Ground-state bootstrap of an anharmonic well in a magnetic field

A spinless particle of unit mass and charge moves in ℝ², with ħ = 1, in a uniform field B = 2 across the plane. H = ½(p − A)² + V, with A = ½B(−y, x) and
  V = 2x² + 0.25x⁴ + 0.5y² + 0.1y⁴ + 0.5x − 0.5x³.
Bound the ground energy E₀ on both sides.

Bounds, including those on V and trial energies, are rounded outwards (lower ones down, upper ones up). Widths, growth factors and percentages come from the printed numbers, and keep two significant digits.

Expanded,
  H = 0.5p_x² + 0.5p_y² − xp_y + yp_x + 0.25x⁴ + 0.1y⁴ − 0.5x³ + 2.5x² + y² + 0.5x.
Means are averaged over the symmetry y → −y with complex conjugation. The equations of motion are
  i[H, x] = p_x + y
  i[H, y] = p_y − x
  i[H, p_x] = p_y − x³ + 1.5x² − 5x − 0.5
  i[H, p_y] = −p_x − 0.4y³ − 2y
and stationarity gives
  O = y: ⟨p_y⟩ − ⟨x⟩ = 0
  O = p_x: ⟨p_y⟩ − ⟨x³⟩ + 1.5⟨x²⟩ − 5⟨x⟩ − 0.5 = 0
  O = xy: ⟨xp_y⟩ + ⟨yp_x⟩ − ⟨x²⟩ + ⟨y²⟩ = 0
  O = xp_x: ⟨p_x²⟩ + ⟨xp_y⟩ + ⟨yp_x⟩ − ⟨x⁴⟩ + 1.5⟨x³⟩ − 5⟨x²⟩ − 0.5⟨x⟩ = 0
  O = yp_y: ⟨p_y²⟩ − ⟨xp_y⟩ − ⟨yp_x⟩ − 0.4⟨y⁴⟩ − 2⟨y²⟩ = 0
No operator lowers the ground energy, so ⟨O†[H, O]⟩ ≥ 0:
  O = x − iy: −⟨xp_y⟩ + ⟨yp_x⟩ + ⟨x²⟩ + ⟨y²⟩ + 1 ≥ 0
  O = p_x + ip_y: −⟨p_x²⟩ − ⟨p_y²⟩ + ⟨x³p_y⟩ − 0.4⟨y³p_x⟩ − 1.5⟨x²p_y⟩ + 5⟨xp_y⟩ − 2⟨yp_x⟩ + 0.5⟨p_y⟩ + 1.5⟨x²⟩ + 0.6⟨y²⟩ − 1.5⟨x⟩ + 3.5 ≥ 0
  O = p_x − ip_y: ⟨p_x²⟩ + ⟨p_y²⟩ − ⟨x³p_y⟩ + 0.4⟨y³p_x⟩ + 1.5⟨x²p_y⟩ − 5⟨xp_y⟩ + 2⟨yp_x⟩ − 0.5⟨p_y⟩ + 1.5⟨x²⟩ + 0.6⟨y²⟩ − 1.5⟨x⟩ + 3.5 ≥ 0
  O = p_x − ix: −⟨p_x²⟩ + ⟨xp_y⟩ − ⟨yp_x⟩ − ⟨x⁴⟩ + 1.5⟨x³⟩ − 3.5⟨x²⟩ − 2⟨x⟩ + 3 ≥ 0
  O = p_y − iy: −⟨p_y²⟩ + ⟨xp_y⟩ − ⟨yp_x⟩ − 0.4⟨y⁴⟩ − 1.4⟨y²⟩ + 1.5 ≥ 0

The lowest Landau level and V ≥ −0.031, which a sum of squares proves, give E₀ ≥ 0.969. With mixed moments, H equals 1.82 + v†Gv, where the positive pivots of G's Gaussian elimination show that it is a sum of squares:
  v = (p_y, ip_x, y², x², iy, x, 1), G = [0.5, −0.2675, 0, 0, −0.7214, −0.5, 0; −0.2675, 0.5, 0, −0.1099, 0.5, 1.137, 0.05892; 0, 0, 0.1, 0, 0, 0, −0.03931; 0, −0.1099, 0, 0.25, −0.0351, −0.25, −0.06167; −0.7214, 0.5, 0, −0.0351, 1.07862, 0.999, 0.01882; −0.5, 1.137, 0, −0.25, 0.999, 2.62334, 0.1401; 0, 0.05892, −0.03931, −0.06167, 0.01882, 0.1401, 0.0384], pivots ≈ 0.50, 0.36, 0.10, 0.22, 0.0013, 0.0034, 0.0045
So E₀ ≥ 1.82.

By themselves, squares O†O with O above weight 2 add nothing, since their leading terms can't cancel. They count in the rows that impose both ⟨O†O⟩ ≥ 0 and ⟨O†[H, O]⟩ ≥ 0. The weights are 1 for x and y and 2 for each momentum. The table has the least and greatest ⟨H⟩ that the constraints allow, for all O up to a weight, from exactly checked semidefinite duals. The width between them is relative to E₀ − min V ≈ 1.90.

constraints | free moments | lower | upper | width | seconds
squares only | 16 | 1.825 | none | — | 0.01
both, weight 2 | 13 | 1.825 | 1.939 | 0.060 | 0.03
both, weight 3 | 27 | 1.87106 | 1.8726 | 8.1×10⁻⁴ | 0.07
both, weight 4 | 43 | 1.87117515 | 1.8711789 | 2.0×10⁻⁶ | 0.3
both, weight 5 | 70 | 1.87117531 | 1.87117532 | 5.3×10⁻⁹ | 2

A trial state with 46 oscillator states a mode gives E₀ ≤ 1.87117532. With constraints left out at weight 3, each bound's distance from the opposite end of the best interval, [1.87117531, 1.87117532], grows by the factor in brackets:

restriction | lower | upper
momenta appear in no product | 1.8693 (×16) | 1.938 (×47)
no O above weight 2 mixes variables | 1.87090 (×2.4) | 1.8731 (×1.4)
⟨O†[H, O]⟩ ≥ 0 only to weight 2, stationarity kept | 1.825 (×400) | 1.939 (×48)
⟨O†O⟩ only to weight 2 | 1.826 (×390) | 1.933 (×43)

With ⟨H⟩ at most the trial state's energy, the constraints bound other means, beside uncertified values.

mean of | certified at weight 3 | an optimum with squares only
L = xp_y − yp_x | [0.04901, 0.04964] | 0.062
x² + y² | [0.56152, 0.56219] | 0.60
x | [−0.04473, −0.04460] | −0.042
x² − y² | [−0.16033, −0.15946] | −0.19
(x² + y²)² | [0.6409, 0.6446] | 0.36

The trial states (x + iy)ᵐ exp(−(x² + y²)/4v) have energies
  m = 0: 0.25/v + 3.5v + 1.05v² ≤ 1.941 at v = 0.25
  m = 1: 0.5/v − 1 + 7v + 3.15v² ≤ 2.945 at v = 0.24
At B = 0, weight 3 and a trial state put the ground energy in [1.59629, 1.59656], so the diamagnetic shift is in [0.274615, 0.274886]. Keeping the zero-field state adds B²⟨x² + y²⟩/8 ≈ 0.3223, which is 17% above the shift's upper bound. In other fields, at weight 3:

B | E₀ | ⟨xp_y − yp_x⟩
1 | [1.6688, 1.6709] | [0.0251, 0.0270]
3 | [2.16951, 2.17047] | [0.0677, 0.0702]
4 | [2.53186, 2.53251] | [0.0843, 0.0868]